Temple's bound for Be₄H¹⁶⁺ as a piece of the body-centred cubic lattice

Nuclei 1–5, of charges 4, 4, 1, 4, 4, are fixed at (0,0,0), (0,0,2), (1,1,1), (2,2,0) and (2,2,2), in units of 0.6/√3. An electron in ℝ³, at distances r₁, …, r₅ from them, has H = −½Δ − 4/r₁ − 4/r₂ − 1/r₃ − 4/r₄ − 4/r₅ in atomic units. We enclose its ground energy E from a trial function's mean ⟨H⟩ and variance σ².

Bounds are rounded outwards (lower ones down, upper ones up), and gaps come from the printed numbers. Each basis's ⟨H⟩ and Eckart's numerator are rounded up, and ρ and Eckart's denominator down.

The point group D₂h makes the sites within {1,2,4,5} equivalent. The distances, which the sums use unrounded, are
site | to 1 | to 2 | to 3 | to 4 | to 5 | others' charge/distance, summed | ⟨H⟩ in its 1s orbital
1 | 0 | 0.693 | 0.6 | 0.980 | 1.2 | 14.9 | −22.7
3 | 0.6 | 0.6 | 0 | 0.6 | 0.6 | 26.7 | −14.3

The ground state has no node, so the group leaves it unchanged, and all trial functions below are invariant too. If ρ is at most the next level of that symmetry, then ⟨(H−E)(H−ρ)⟩ ≥ 0, so E ≥ ⟨H⟩ − σ²/(ρ − ⟨H⟩) once ⟨H⟩ < ρ. Birman–Schwinger with N Sturmian shells on each of the 5 sites and a bounded tail certifies these floors under the first three such levels:
N | lowest | second | third | time
2 | −35.5 | −23.9 | −21.4 | 30 ms
4 | −27.0 | −17.5 | −13.8 | 30 ms
6 | −26.3 | −16.3 | −13.3 | 40 ms
8 | −26.1 | −16.1 | −13.2 | 90 ms
12 | −26.0 | −16.0 | −13.2 | 0.5 s
18 | −25.95 | −15.89 | −13.14 | 4.7 s
So take ρ = −15.9.

As a first trial function u, add up
8e^(−6rᵢ²) + 8e^(−40rᵢ²) for i = 1,2,4,5;
3e^(−1.2r₃²) + 10e^(−6r₃²).
With T = −½Δ and V = T − H, normalized u has ⟨T⟩ = 5.19, ⟨V⟩ = 30.77, ‖Tu‖² = 122.4, 2⟨Tu,Vu⟩ = 525.8 and ⟨V²⟩ = 1105.8. So ⟨H⟩ is in [−25.58, −25.57] and σ² = ‖Hu‖² − ⟨H⟩² ≈ 122.4 − 525.8 + 1105.8 − 654.3, from unrounded integrals, is at most 48.1, which gives E ≥ −25.58 − 48.1/9.67 ≥ −30.6.

Now give each site Gaussians with exponents 0.3×2.5ʲ, j = 0–31 for s, 1–10 for p, 1–6 for d and 2–4 for f, and keep their combinations of that symmetry; the interval integrals take 7.0 s. Temple uses the Ritz vector, and Lehmann's bound is Temple's maximized over the basis, which grows in j or in angular momentum, whichever gives the smaller σ². The split is the percentage of σ² within 0.03 of a site, from 0.03 to 0.3, and beyond 0.3 (uncertified).
basis | size | ⟨H⟩ | σ² ≤ | split | Temple | Lehmann | its gap/(−E)
s, j≤3 | 8 | −25.09 | 54.3 | 33/55/12 | −31.0 | −27.8 | 10%
s, j≤6 | 14 | −25.79 | 42.8 | 78/18/4 | −30.2 | −27.4 | 6.2%
s, j≤10 | 22 | −25.814 | 11.6 | 69/17/14 | −26.99 | −26.68 | 3.3%
s, j≤15 | 32 | −25.814 | 4.37 | 20/42/38 | −26.26 | −26.22 | 1.6%
sp, j≤15 | 52 | −25.9278 | 1.30 | 68/18/14 | −26.058 | −26.027 | 0.38%
sp, j≤20 | 62 | −25.9278 | 0.526 | 21/43/36 | −25.981 | −25.969 | 0.16%
spd, j≤20 | 92 | −25.93382 | 0.106 | 82/9/9 | −25.9444 | −25.9423 | 0.033%
spd, j≤25 | 102 | −25.93382 | 0.0299 | 37/30/33 | −25.9368 | −25.9361 | 0.0088%
spdf, j≤25 | 114 | −25.93397 | 0.0135 | 72/13/15 | −25.9354 | −25.9351 | 0.0044%
spdf, j≤31 | 126 | −25.933974 | 0.00525 | 27/35/38 | −25.93450 | −25.93432 | 0.0013%
In the last row Temple's bound is 0.00525/10.0 ≈ 0.00053 under ⟨H⟩, and beats the Sturmian floor −25.95.

Raising the top exponent from 73 to 2861 divides σ² by 3.7 and lifts Temple's bound by 3.2, while the unrounded ⟨H⟩ moves by 0.02. A missing cusp costs variance in proportion to (charge × ψ)² at the site. The best ψ has |ψ| = 2.0 at {1,2,4,5} and |ψ| = 1.4 at {3}, which, counting every site, predicts shares of 99% and 1%; within 0.03 of the sites, the row spd, j≤20 has 99% and 1%. In the row s, j≤6, Lehmann's vector cuts Temple's error, measured from −25.933974, 2.9-fold although only 62% of it is the wanted state; 36% is the last row's second Ritz state, at −15.9.

Leaving out some of the 126 functions moves the two unrounded bounds as follows:
left out | ⟨H⟩ rises by | Lehmann falls by
j>10 | 0.00011 | 0.099
exponents up to 0.75 | 4.8×10⁻⁶ | 8.4×10⁻⁶
p | 0.0091 | 0.053
d | 0.0053 | 0.022
f | 0.00015 | 0.0010
those on {1,2,4,5} | 0.92 | 1.2
those on {3} | 0.013 | 0.011

With ρ = −23.9 from N = 2, Temple's last gap would be 0.0026 in place of 0.00053. Ignoring symmetry, ρ couldn't exceed the first excited level, about −23.54 (uncertified), which would widen the gap at least 4.1-fold. Lehmann's method with two levels under ρ = −13.2 gives E ≥ −25.93424. Its floor for the second level of this symmetry, with the second Ritz value, puts that level in [−15.8788, −15.8772], which is [10.0551, 10.0571] above E. By Eckart's inequality, at most (⟨H⟩ − E)/(ρ − E) ≤ 0.00027/10.0 ≤ 2.7×10⁻⁵ of the last Ritz vector's squared norm lies outside the true state. Altogether −25.93424 ≤ E ≤ −25.933974.